Certifying the spin gap of a nine-site piece of the square lattice in the Hubbard model

The sites, with one orbital each, lie on a square grid:

 1   2   3
 4   5   6
 7   8   9

The 12 nearest-neighbour bonds are 1–2–3, 4–5–6, 7–8–9, 1–4, 2–5, 3–6, 4–7, 5–8 and 6–9. The Hamiltonian is H = −t Σ hᵢⱼ + U Σ nᵢ↑nᵢ↓, where hᵢⱼ = Σσ (c†ᵢσ cⱼσ + h.c.) hops along a bond. Here t = 1 and U = 2, so energies are in units of t.

For eight electrons in this finite lattice model, E(S) is the lowest energy with total spin S. Which spin lies lowest, and by how much?

Bounds are rounded outwards (lower ones down, upper ones up). Gaps and ratios come from the rounded numbers.

The one-electron levels are ±2.828, ±1.414 (twice) and 0 (three times), so eight free electrons leave an open shell, with two in the three orbitals at 0. That level is spanned by |3⟩ − |5⟩ + |7⟩, |2⟩ − |4⟩ − |6⟩ + |8⟩ and |1⟩ − |5⟩ + |9⟩. The table has the first four of the five possible spins.

S | multiplets | free electrons | E(S) ≤ (Lanczos vector)
0 | 5,292 | −11.31 | −8.5686
1 | 7,560 | −11.31 | −8.5964
2 | 2,700 | −9.90 | −7.6002
3 | 315 | −7.07 | −5.7042

The trial states suggest Δ = E(0) − E(1) ≈ 0.0278, but a positive lower bound on Δ needs a lower bound on E(0) above −8.5964. We minimize ⟨H⟩ over moments for which ⟨A†B⟩ is a positive semidefinite matrix, and verify the dual solution in interval arithmetic. The sector enters as ⟨A†Z⟩ = 0 for Z = Σnᵢ − 8 and the total Sᶻ − S and S⁺, which annihilate a multiplet's top state. Moments are averaged over the eight permutations of the sites that preserve H. Rung 0 draws A and B from 1, cᵢσ, nᵢ, nᵢ↑nᵢ↓, cᵢ↑cᵢ↓ and the spins Sᵢ, and each later rung adds a family, all together with adjoints, spin-rotated images and i ↔ j.

rung | added | moments | seconds | E(0) ≥ | E(1) ≥ | Δ ≥ | Δ ≤
0 | – | 58 and 101 | 0.1 | −11.3138 | −11.3138 | −2.7174 | 2.7452
1 | nᵢ↓cᵢ↑ on the 9 sites | 78 and 141 | 0.1 | −9.5114 | −9.2161 | −0.9150 | 0.6475
2 | Sᶻᵢcⱼ↑ + S⁻ᵢcⱼ↓ on the 12 bonds | 162 and 316 | 0.3 | −9.0490 | −8.9242 | −0.4526 | 0.3556
3 | Sᶻᵢcₖ↑ + S⁻ᵢcₖ↓ on the 14 pairs i, k two bonds apart | 317 and 666 | 1.4 | −8.8812 | −8.7909 | −0.2848 | 0.2223
4 | c†c and cc on all 36 pairs (the D, Q and G conditions) | 521 and 1187 | 6.0 | −8.7190 | −8.6769 | −0.1226 | 0.1083
5 | c†ⱼ↓cᵢ↑cᵢ↓ on the 12 bonds | 664 and 1496 | 6.9 | −8.7049 | −8.6681 | −0.1085 | 0.0995
6 | nᵢcⱼ↑ on the 12 bonds | 864 and 1899 | 10 | −8.6993 | −8.6636 | −0.1029 | 0.0950

No rung proves Δ > 0: the last leaves 0.1307 between the bounds on E(0), which is 4.7 times the expected gap. The differences of each rung's two lower bounds, −0.2953, −0.1248, −0.0903, −0.0421, −0.0368 and −0.0357 from rung 1 on, are only estimates, and rungs 1, 2, 3, 4, 5 and 6 have the sign opposite to the trial states'.

Fixing Sᶻ = 0 alone could never prove this order, since the triplet has such a component too. At rung 6 the bound with no condition on the spin is −8.7425, against −8.6993 for S = 0.

Some uncertified moments at rung 6, beside the symmetry-averaged trial states', are:

moment | S = 0, optimum | S = 0, trial | S = 1, optimum | S = 1, trial
⟨Sᶻ₁⟩ | 0.000 | 0.000 | 0.190 | 0.222
⟨Sᶻ₂⟩ | 0.000 | 0.000 | −0.004 | −0.042
⟨Sᶻ₅⟩ | 0.000 | 0.000 | 0.258 | 0.279
⟨h₁₂⟩ | 0.992 | 1.018 | 1.003 | 1.016
⟨h₂₅⟩ | 0.676 | 0.654 | 0.676 | 0.676
electrons per orbital at −2.828 | 1.951 | 1.962 | 1.960 | 1.968
electrons per orbital at −1.414 | 1.894 | 1.923 | 1.912 | 1.935
electrons per orbital at 0.000 | 0.709 | 0.686 | 0.696 | 0.680
electrons per orbital at 1.414 | 0.053 | 0.052 | 0.053 | 0.049

For other values of U the first rungs give these lower bounds on Δ.

U | E(1) ≤ | E(0) ≤ | difference | rung 1 | rung 2 | rung 3 | rung 4 | rung 5 | rung 6
−8 | −30.382 | −35.491 | −5.109 | −6.199 | −6.094 | −6.035 | −5.645 | −5.471 | −5.298
−2 | −15.172 | −15.986 | −0.814 | −1.516 | −1.461 | −1.277 | −0.956 | −0.918 | −0.884
1 | −9.831 | −9.797 | 0.034 | −0.496 | −0.233 | −0.139 | −0.007 | −0.002 | 0.001
4 | −6.784 | −6.821 | −0.037 | −1.539 | −0.818 | −0.571 | −0.473 | −0.451 | −0.436
8 | −4.923 | −5.041 | −0.118 | −2.076 | −1.142 | −0.866 | −0.802 | −0.778 | −0.716
16 | −3.680 | −3.797 | −0.117 | −2.230 | −1.211 | −0.937 | −0.873 | −0.857 | −0.708